The mean radius and mean inverse radius of a valence electron in Hellmann's pseudopotential, for l = 0

One particle moves in the 3D continuum with H = −½∇² + V, where V = −1/r + exp(−r/2)/(2r). Its lowest state with angular momentum l = 0 is ψ, with energy E₀. Enclose the mean radius ⟨r⟩ and the mean inverse radius ⟨1/r⟩, using trial functions that are exp(−κr) times a polynomial of n terms. Bounds are rounded outwards. Widths are taken from the printed bounds; other table entries, intermediate steps and diagnostics use unrounded values.

The bound τ is rounded up, except where it multiplies another number. The table's energies E are rounded up too.

The core term is positive, so V ≥ −1/r, and the second l = 0 level is at least that Coulomb problem's, β = −1/8.

Take the radial trial function φ = (1 + r/4)g, with g = exp(−3r/4). Averages over the density g²r² are [rᵏ exp(−μr)] = (27/16)(k + 2)!/(3/2 + μ)^(k + 3). Hφ = hg, with h = −1/(2r) − 5/32 − 9r/128 + (1/(2r) + 1/8) exp(−r/2). The squared norm is 1 + 1 + 1/3 = 7/3, while [(1 + r/4)h] = −3/8 − 9/32 − 7/32 − 3/32 + 27/128 + 27/256 + 81/4096 = −2591/4096 ≈ −0.632568 and [h²] = 1405403/8192000 ≈ 0.171558. So E ≈ −0.27110, which before rounding leaves the variance σ² ≈ 2.9247×10⁻⁵. By Temple and Eckart, φ's angle to ψ has tan θ ≤ τ = σ/(β − E) = 0.0054080/0.14610 ≈ 0.03702.

A small angle alone does not bound an unbounded A. But expanding ⟨ψ|A|φ⟩ about either state shows that their means differ by at most τ(Δ + Δ_ψ), where Δ and Δ_ψ are the standard deviations of A in φ and ψ. For A = r, φ has ⟨A⟩ = 52/21 ≈ 2.476 and ⟨A²⟩ = 8, so Δ = 1.367. The gap limits ψ's spread: Aψ's excited part has the energy ½⟨A′²⟩, so Δ_ψ² ≤ ⟨A′²⟩/(2(β − E)) ≤ 1.850². So ⟨A⟩ ≤ 2.476 + 0.03702×(1.367 + 1.850) ≈ 2.596. From below, A ≥ 0 is enough (Weinhold): ⟨A⟩ ≥ ⟨ψ|A|φ⟩²/2.476 ≥ (2.476 − 0.03702×1.367)²/(2.476(1 + τ²)) ≈ 2.372.

For A = 1/r, φ has ⟨A⟩ = 33/56 ≈ 0.5893 and ⟨A²⟩ = 75/112, so Δ = 0.5678. For l = 0, the kinetic energy T obeys T/2 − 1/r ≥ −1, so T ≤ 2(H + 1), and Hardy's 1/r² ≤ 8T gives Δ_ψ² ≤ 11.66 − ⟨A⟩² ≤ 3.371², with the lower bound found next. So ⟨A⟩ ≤ 0.5893 + 0.03702×(0.5678 + 3.371) ≈ 0.736. From below, A ≥ 0 is enough (Weinhold): ⟨A⟩ ≥ ⟨ψ|A|φ⟩²/0.5893 ≥ (0.5893 − 0.03702×0.5678)²/(0.5893(1 + τ²)) ≈ 0.5472.

Each row takes the round κ with the least τ, in a range set by a numerical estimate of ⟨r⟩, with round coefficients up to n = 2 and Ritz vectors beyond, all evaluated in exact rationals. The times leave out the search:
n | κ | ms | E | σ | τ | ⟨r⟩ in φ | in ψ | ⟨1/r⟩ in φ | in ψ
1 | 1/2 | 0.4 | −0.263888 | 0.0393 | 0.283 | 3.000 | [1.94, 4.03] | 0.5000 | [0.23, 1.61]
2 | 3/4 | 0.7 | −0.271100 | 0.00541 | 0.0371 | 2.476 | [2.37, 2.60] | 0.5893 | [0.547, 0.736]
3 | 3/4 | 2 | −0.271213 | 0.000785 | 0.00537 | 2.416 | [2.401, 2.434] | 0.6020 | [0.595, 0.624]
4 | 2/3 | 2 | −0.271213 | 0.000361 | 0.00247 | 2.416 | [2.409, 2.425] | 0.6020 | [0.599, 0.612]
6 | 4/5 | 4 | −0.271213 | 0.000110 | 0.000750 | 2.4162 | [2.4142, 2.4187] | 0.6020 | [0.6011, 0.6050]
8 | 4/5 | 8 | −0.271213 | 1.44×10⁻⁶ | 9.88×10⁻⁶ | 2.416241 | [2.416214, 2.416273] | 0.601985 | [0.601973, 0.602025]

The last intervals are 0.0024% and 0.0086% of their middles wide. Finite differences (uncertified) give ⟨r⟩ = 2.416 and ⟨1/r⟩ = 0.6020, and the rest of the spectrum from −0.0939, so β keeps 82% of the gap. The worked φ's true tan θ is 0.023, against 0.038. For ⟨r⟩, the true Δ_ψ is 1.33, against the last row's bound of 1.85.